3-state Potts model on the ABC-stacked kagome lattice, with J₁, J₂, J₃, J₃′ and J₄

The infinite ABC-stacked kagome lattice has sites (3,0,0), (1,1,0), (0,1,1), repeated with periods (2,0,1), (0,2,−1) and (−2,2,1), with metric R² = x² + xy + y² + 4z². Each site has one of 3 colours s, and H = Σ J δ(sᵢ, sⱼ), counting each pair once, with couplings labelled by symmetry class.

class | R² | example | pairs per site
1 | 3 | (3,0,0) to (1,1,0) | 2
2 | 5 | (1,1,0) to (0,1,1) | 2
3 | 8 | (−2,1,0) to (0,1,1) | 2
3′ | 8 | (0,3,0) to (0,1,1) | 1
4 | 9 | (3,0,0) to (0,3,0) | 2

Bound the ground-state energy per site, E₀, for (J₁, J₂, J₃, J₃′, J₄) = (−3, 2, −2, −2, 1), (20, 11, 18, 6, −16) and (10, 8, 6, 1, −4).

With spatial averages P = ⟨δ(sᵢ, sⱼ)⟩, the energy per site is E = 2J₁P₁ + 2J₂P₂ + 2J₃P₃ + J₃′P₃′ + 2J₄P₄. An inequality that holds in every state of a small cluster can be averaged over all the cluster's symmetry images. That makes it a linear constraint on these moments in any configuration, periodic or not. Below, a, b, c, … are the values on a cluster's sites, in order, and brackets give the classes of their pairs. Each step adds a constraint that the last optimum violates, and minimizes E again. The steps were picked from a wider search, with the final certificate known.

For (−3, 2, −2, −2, 1), E = −6P₁ + 4P₂ − 4P₃ − 2P₃′ + 2P₄. Term by term, E ≥ −12 at the moments (P₁, P₂, P₃, P₃′, P₄) = (1, 0, 1, 1, 0).
On the right triangle a (2,−1,0), b (1,1,0), c (0,1,1) [ab in class 1; bc in 2; ac in 3], weights −1, 1, 1 give ⟨Σ N²⟩ = 3 − 2P₁ + 2P₂ − 2P₃ ≥ 1, or L₁ = 1 − P₁ + P₂ − P₃ ≥ 0. Here N is the total weight of the sites of one colour, and 3 integers with a given sum have the least Σ N² when as equal as possible. It was −1 at the last optimum; now linear programming gives E ≥ −8 at (1, 0, 0, 1, 0).
On the triangle a (3,0,0), b (1,1,0), c (0,3,0) [ab, bc in 1; ac in 4], weights 1, −1, 1 give ⟨Σ N²⟩ = 3 − 4P₁ + 2P₄ ≥ 1, or L₂ = 1 − 2P₁ + P₄ ≥ 0. It was −1; now E ≥ −7 at (1/2, 0, 1/2, 1, 0).
On (1,1,0), (0,3,0), (0,1,1) [ab in 1; ac in 2; bc in 3′], weights 1, −1, 1 give ⟨Σ N²⟩ = 3 − 2P₁ + 2P₂ − 2P₃′ ≥ 1, or L₃ = 1 − P₁ + P₂ − P₃′ ≥ 0. It was −1/2, but (1/2, 1/2, 1, 1, 0) still reaches −7.
On (−2,1,0), (1,1,0), (0,1,1) [bc in 2; ac in 3; ab in 4], weights 1, 1, −1 give ⟨Σ N²⟩ = 3 − 2P₂ − 2P₃ + 2P₄ ≥ 1, or L₄ = 1 − P₂ − P₃ + P₄ ≥ 0. It was −1/2; now E ≥ −13/2 at (1/2, 1/4, 3/4, 3/4, 0).
On a (1,−2,0), b (2,−1,0), c (1,1,0), d (−1,0,1), e (0,1,1) [ab, bc, de in 1; ce in 2; ad, be in 3; ac in 4; ae, bd, cd in a further class 5, with R² = 11], weights 2, −1, 2, −2, 1 give ⟨Σ N²⟩ = 14 − 12P₁ + 4P₂ − 10P₃ + 8P₄ ≥ 1+1, or L₅ = 6 − 6P₁ + 2P₂ − 5P₃ + 4P₄ ≥ 0. It was −1/4; now E ≥ −32/5 at (3/5, 2/5, 4/5, 4/5, 1/5).
On a (2,−1,0), b (3,0,0), c (1,1,0), d (1,−1,1), e (0,1,1), f (1,2,1) [ab, ac, bc, de, ef in 1; ad, ce, cf in 2; ae, bf, cd in 3; df in 4; af, bd, be in 5], weights 1, −1, −1, 2, −1, 1 give ⟨Σ N²⟩ = 9 − 8P₁ + 4P₂ − 8P₃ + 4P₄ ≥ 1, or L₆ = 2 − 2P₁ + P₂ − 2P₃ + P₄ ≥ 0. It was −1/5; now E ≥ −6 at (1, 1, 1, 1, 1).
The certificate is E + 6 = 2L₃ + 2L₆, in which no term is negative. From above, a search of periodic cells suggests colour 1 at (1,0,2); colour 2 at (1,1,0); otherwise colour 3, with periods (2,0,1), (0,2,−1), (−2,2,1) (3-site cell). Per cell 0 of 6, 0 of 6, 6 of 6, 3 of 3 and 0 of 6 pairs are alike, and the moments are (0, 0, 1, 1, 0), so E₀ = −6.
Relative to the ordering energy (a uniformly random configuration’s energy minus this one’s), −2 + 6 = 4, the gap went 150%, 50%, 25%, 25%, 13%, 10%, 0, and dropping one constraint reopens it to 25% (L₃) or 10% (L₆).

For (20, 11, 18, 6, −16), E = 40P₁ + 22P₂ + 36P₃ + 6P₃′ − 32P₄. With L₁ to L₆, E ≥ −32 at (0, 0, 0, 0, 1).
On the rectangle a (2,−1,0), b (1,1,0), c (1,−1,1), d (0,1,1) [ab, cd in 1; ac, bd in 2; ad, bc in 3], unit weights give ⟨Σ N²⟩ = 4 + 4P₁ + 4P₂ + 4P₃ ≥ 4+1+1, or L₇ = −1 + 2P₁ + 2P₂ + 2P₃ ≥ 0. It was −1; now E ≥ −21 at (0, 1/2, 0, 0, 1).
On the sites of L₄, weights 1, −1, 1 give ⟨Σ N²⟩ = 3 − 2P₂ + 2P₃ − 2P₄ ≥ 1, or L₈ = 1 − P₂ + P₃ − P₄ ≥ 0. It was −1/2; now E ≥ −35/2 at (0, 1/4, 1/4, 0, 1).
On the tetrahedron a (1,1,0), b (−1,2,0), c (0,3,0), d (0,1,1) [ab, ac, bc in 1; ad, bd in 2; cd in 3′], unit weights give ⟨Σ N²⟩ = 4 + 6P₁ + 4P₂ + 2P₃′ ≥ 4+1+1, or L₉ = −1 + 3P₁ + 2P₂ + P₃′ ≥ 0. It was −1/2; now E ≥ −59/4 at (1/4, 1/8, 1/8, 0, 1).
On the parallelogram a (3,0,0), b (3,−2,1), c (0,1,1), d (0,3,0) [ab in 3; cd in 3′; bc, da in 4], one of a = b, b = c, c ≠ d, d = a must fail. Their failure rates obey (1 − P₃) + 2(1 − P₄) + (P₃′) ≥ 1, or L₁₀ = 2 − P₃ + P₃′ − 2P₄ ≥ 0. It was −1/8; now E ≥ −44/3 at (1/6, 1/6, 1/6, 1/6, 1).
On a (1,1,0), b (−1,2,0), c (0,3,0), d (0,1,1), e (1,2,1) [ab, ac, bc, de in 1; ad, ae, bd, ce in 2; be, cd in 3′], unit weights give ⟨Σ N²⟩ = 5 + 8P₁ + 8P₂ + 4P₃′ ≥ 4+4+1, or L₁₁ = −1 + 2P₁ + 2P₂ + P₃′ ≥ 0. It was −1/6; now E ≥ −29/2 at (0, 1/4, 1/4, 1/2, 1).
On the parallelogram a (0,1,1), b (0,3,0), c (3,0,0), d (3,−2,1) [cd in 3; ab in 3′; bc, da in 4], one of a = b, b = c, c ≠ d, d = a must fail. Their failure rates obey (1 − P₃′) + 2(1 − P₄) + (P₃) ≥ 1, or L₁₂ = 2 + P₃ − P₃′ − 2P₄ ≥ 0. It was −1/4; now E ≥ −63/5 at (0, 3/10, 1/5, 2/5, 9/10).
On (1,−2,0), (1,1,0), (−1,0,1) [ac in 3; ab in 4; bc in 5], weights 1, −1, 1 give ⟨Σ N²⟩ = 3 + 2P₃ − 2P₄ − 2P₅ ≥ 1, or 1 + P₃ − P₄ − P₅ ≥ 0. On a (2,−1,0), b (3,0,0), c (1,1,0), d (0,1,1), e (1,2,1) [ab, ac, bc, de in 1; cd, ce in 2; ad, be in 3; ae, bd in 5], unit weights give ⟨Σ N²⟩ = 5 + 8P₁ + 4P₂ + 4P₃ + 4P₅ ≥ 4+4+1, or −1 + 2P₁ + P₂ + P₃ + P₅ ≥ 0. Adding these two cancels P₅ and leaves L₁₃ = 2P₁ + P₂ + 2P₃ − P₄ ≥ 0. It was −1/5; now E ≥ −12 at (1/2, 0, 0, 0, 1).
On a (1,1,0), b (−1,2,0), c (0,3,0), d (0,1,1), e (1,2,1), with [ab] for δ(a, b), add these lines, whose means follow the arrows:
  2[de] + [ab] + [ac] + [bc] → 5P₁
  2([ad] + [ae] + [bd] + [ce]) → 8P₂
  2([be] + [cd]) → 4P₃′
Over 3⁵ states the least sum is 3, so L₁₄ = −3 + 5P₁ + 8P₂ + 4P₃′ ≥ 0. It was −1/2; now E ≥ −104/9 at (1/3, 1/9, 1/9, 1/9, 1).
The certificate is E + 104/9 = 11L₈ + (73/9)L₁₁ + (17/3)L₁₂ + (29/3)L₁₃ + (8/9)L₁₄. Take colour 1 where 2x − z ≡ 0, 2 mod 6; colour 2 for 3, 4; otherwise colour 3 (18-site cell). Per cell 12 of 36, 4 of 36, 4 of 36, 2 of 18 and 36 of 36 pairs are alike, which matches the optimum, so E₀ = −104/9.
Relative to the ordering energy, 24 + 104/9 = 320/9, the gap went 58%, 27%, 17%, 9.0%, 8.8%, 8.3%, 2.9%, 1.3%, 0, and dropping one constraint reopens it to 0.74% (L₈), 2.9% (L₁₃) or 1.3% (L₁₄). Dropping just L₁₁ or L₁₂ costs nothing. For general couplings the multipliers are J₃′ − J₂ − J₄ on L₈, (24J₁ − 13J₂ − 22J₃ − 2J₃′ − 9J₄)/9 on L₁₁, (J₂ − 2J₃ − J₃′ − 3J₄)/3 on L₁₂, (J₂ + 4J₃ − J₃′ + 3J₄)/3 on L₁₃ and (4J₂ + 4J₃ + 2J₃′ − 6J₁)/9 on L₁₄. Varying J₄ alone, the proof holds for −77/3 ≤ J₄ ≤ −31/3.

For (10, 8, 6, 1, −4), E = 20P₁ + 16P₂ + 12P₃ + P₃′ − 8P₄. With L₁ to L₁₄, E ≥ 2/3 at (0, 1/6, 1/3, 2/3, 5/6).
On a (2,−1,0), b (3,0,0), c (1,1,0), d (0,1,1), e (3,1,1), add:
  [ab] + [ac] + [bc] → 3P₁
  [be] + [cd] → 2P₂
  [ad] → P₃
  −[de] → −P₄
Over 3⁵ states the least sum is 0, so L₁₅ = 3P₁ + 2P₂ + P₃ − P₄ ≥ 0. It was −1/6; now E ≥ 1 at (1/8, 1/8, 1/4, 1/2, 7/8).
On a (1,−2,0), b (−1,−1,0), c (2,−1,0), d (−2,1,0), e (1,1,0), f (−1,2,0), g (1,−1,1), k (−1,0,1), l (0,1,1), add:
  12([gk] + [gl] + [kl]) + 4([ab] + [ce] + [df]) → 48P₁
  6([ag] + [bk] + [cg] + [dk] + [el] + [fl]) → 36P₂
  6([ak] + [bg] + [cl] + [dl] + [eg] + [fk]) → 36P₃
  −3([ad] + [ae] + [bc] + [bf] + [cf] + [de]) → −18P₄
Over 3⁹ states the least sum is 6, so L₁₆ = −1 + 8P₁ + 6P₂ + 6P₃ − 3P₄ ≥ 0. It was −3/8; now E ≥ 21/13 at (2/13, 0, 5/13, 9/13, 11/13).
On the sites of L₄, weights −1, 1, 1 give ⟨Σ N²⟩ = 3 + 2P₂ − 2P₃ − 2P₄ ≥ 1, or L₁₇ = 1 + P₂ − P₃ − P₄ ≥ 0. It was −3/13; now E ≥ 5/3 at (0, 1/3, 1/3, 1/3, 1).
The certificate is E − 5/3 = (17/9)L₁₁ + (8/9)L₁₂ + (2/3)L₁₅ + (16/9)L₁₆ + (2/9)L₁₇. Take colour 1 where y ≡ 0 mod 3; colour 2 for 2; otherwise colour 3 (9-site cell). Per cell 0 of 18, 6 of 18, 6 of 18, 3 of 9 and 18 of 18 pairs are alike, which matches the optimum, so E₀ = 5/3.
Relative to the ordering energy, 41/3 − 5/3 = 12, the gap went 8.3%, 5.6%, 0.43%, 0, and dropping one constraint reopens it to 0.21% (L₁₁), 5.6% (L₁₆) or 0.43% (L₁₇). Dropping just L₁₂ or L₁₅ costs nothing. The simpler choice of colour 1 where x + 2z ≡ 0, 2 mod 4; colour 2 for 1; otherwise colour 3 (6-site cell) has moments (0, 0, 2/3, 1, 1/3), so the certificate's nonzero terms are L₁₂ = 1, L₁₅ = 1/3 and L₁₆ = 2, and it lies (8/9)·1 + (2/3)·(1/3) + (16/9)·2 = 14/3 above the lower bound.

The searches whose results were kept took 0.7 s.